The vorticity at which a superconducting ring nucleates in a uniform field

The linearized Ginzburg–Landau operator H = (−i∇ − A)² acts on the continuum ring 2/3 < r < 1, with ψ = 0 at r = 2/3 and ∂ψ/∂r = 0 at r = 1. The field is B = 4, in the hole too, so A_φ = 2r. Which angular factor e^(imφ) has the lowest level E, and what is E?

Bounds are rounded outwards (lower ones down, upper ones up). Gaps come from the printed numbers.

The enclosed flux is Φ = 2r² quanta, and sector m has the potential (m − Φ)²/r². Since 8/9 ≤ Φ ≤ 2, any m < 0 or m > 2 has a higher potential everywhere than the nearer of those two, and can't be lowest. Put r = 2/3 + (1/3)x and call the radial function f(x). For f > 0 obeying the boundary conditions, a sector's lowest level lies within the range of Hf/f (Barta). When its numerator and denominator are expanded in x^j(1 − x)^(n − j), with n the larger degree, Hf/f is a weighted mean of the ratios of their coefficients. Numerical solutions suggest separating the sectors at 19.22.

m = 2: Hf = [−(324 + 324x + 81x²)f″ − (162 + 81x)f′ + (100 − 160x + 24x² + 32x³ + 4x⁴)f]/(36 + 36x + 9x²), with f′(1) = 0.
  f = x(132 − 33x − 29x² − 3x³ + 9x⁴ − 2x⁵), f′ = 132 − 66x − 87x² − 12x³ + 45x⁴ − 12x⁵,
  Hf/f = (90960 + 68406x − 18023x² − 34510x³ + 3315x⁴ + 3060x⁵ + 324x⁶ + 228x⁷ − 28x⁸ − 8x⁹)/(4752 + 3564x − 1044x² − 1449x³ − 45x⁴ + 225x⁵ + 9x⁶ − 18x⁷).
The ratios are 90960/4752 ≈ 19.14, 887046/46332 ≈ 19.15, 3803785/198540 ≈ 19.16, 9395337/490203 ≈ 19.17, 14709468/767673 ≈ 19.16, 15120560/789957 ≈ 19.14, 10196085/533691 ≈ 19.10, 4346505/228114 ≈ 19.05, 1062882/55944 ≈ 19.00, 113724/5994 ≈ 18.97, all below 19.22.

m = 0: Hf = [−(162 + 81x)f″ − 81f′ + (32 + 48x + 24x² + 4x³)f]/(18 + 9x).
  f = x(16 − 4x − 4x² + x³), f′ = 16 − 8x − 12x² + 4x³,
  Hf/f = (5696 + 1612x − 1232x² − 192x³ − 64x⁴ + 8x⁵ + 4x⁶)/(288 + 72x − 108x² − 18x³ + 9x⁴).
The ratios are 5696/288 ≈ 19.78, 35788/1800 ≈ 19.88, 92268/4572 ≈ 20.18, 124920/6030 ≈ 20.72, 93528/4347 ≈ 21.52, 36612/1620 ≈ 22.60, 5832/243 ≈ 24.00, all above 19.22.

m = 1: Hf = [−(324 + 324x + 81x²)f″ − (162 + 81x)f′ + (1 − 16x + 60x² + 32x³ + 4x⁴)f]/(36 + 36x + 9x²).
  f = x(132 − 33x − 36x² + 7x³ + 4x⁴ − x⁵), f′ = 132 − 66x − 108x² + 28x³ + 20x⁴ − 6x⁵,
  Hf/f = (91500 + 68811x − 23016x² − 25685x³ − 204x⁴ + 1987x⁵ + 336x⁶ + 96x⁷ − 16x⁸ − 4x⁹)/(4752 + 3564x − 1296x² − 1341x³ + 72x⁴ + 171x⁵ − 9x⁷).
The ratios are 91500/4752 ≈ 19.26, 892311/46332 ≈ 19.26, 3821472/198288 ≈ 19.27, 9425911/488547 ≈ 19.29, 14744766/763146 ≈ 19.32, 15155902/783288 ≈ 19.35, 10226400/527976 ≈ 19.37, 4363083/225270 ≈ 19.37, 1066878/55188 ≈ 19.33, 113805/5913 ≈ 19.25, all above 19.22.

So the ground state has m = 2. Polynomials fitted to flatten Hf/f about the numerical energies, checked exactly, for it and for m = 1, which lies about 0.255 higher:
degree | E ≥ | E ≤ | m = 1 level ≥ | ≤ | E's gap/splitting | seconds
3 | 15.9 | 23.2 | 13 | 25 | 29 | 0.008
4 | 18.4 | 20.4 | 19.07 | 19.79 | 7.8 | 0.01
6 | 19.061 | 19.072 | 19.3194 | 19.3230 | 0.043 | 0.01
8 | 19.06581 | 19.06621 | 19.321143 | 19.321167 | 0.0016 | 0.02
11 | 19.06600409 | 19.06600499 | 19.321154581 | 19.321154659 | 3.5e-6 | 0.03

The candidate sectors' lowest levels are about 22.072 (m = 0), 19.321 (m = 1) and 19.066 (m = 2).

The lowest sector as B is scaled:
factor | m | lower | upper
0.3 | 0 | 19.0861 | 19.0862
0.55 | 1 | 18.8320 | 18.8321
0.85 | 1 | 19.0105 | 19.0106
1 | 2 | 19.0660 | 19.0661
1.1 | 2 | 18.9556 | 18.9557
So E is lower at factor 0.55 than at 0.3, although the field is stronger.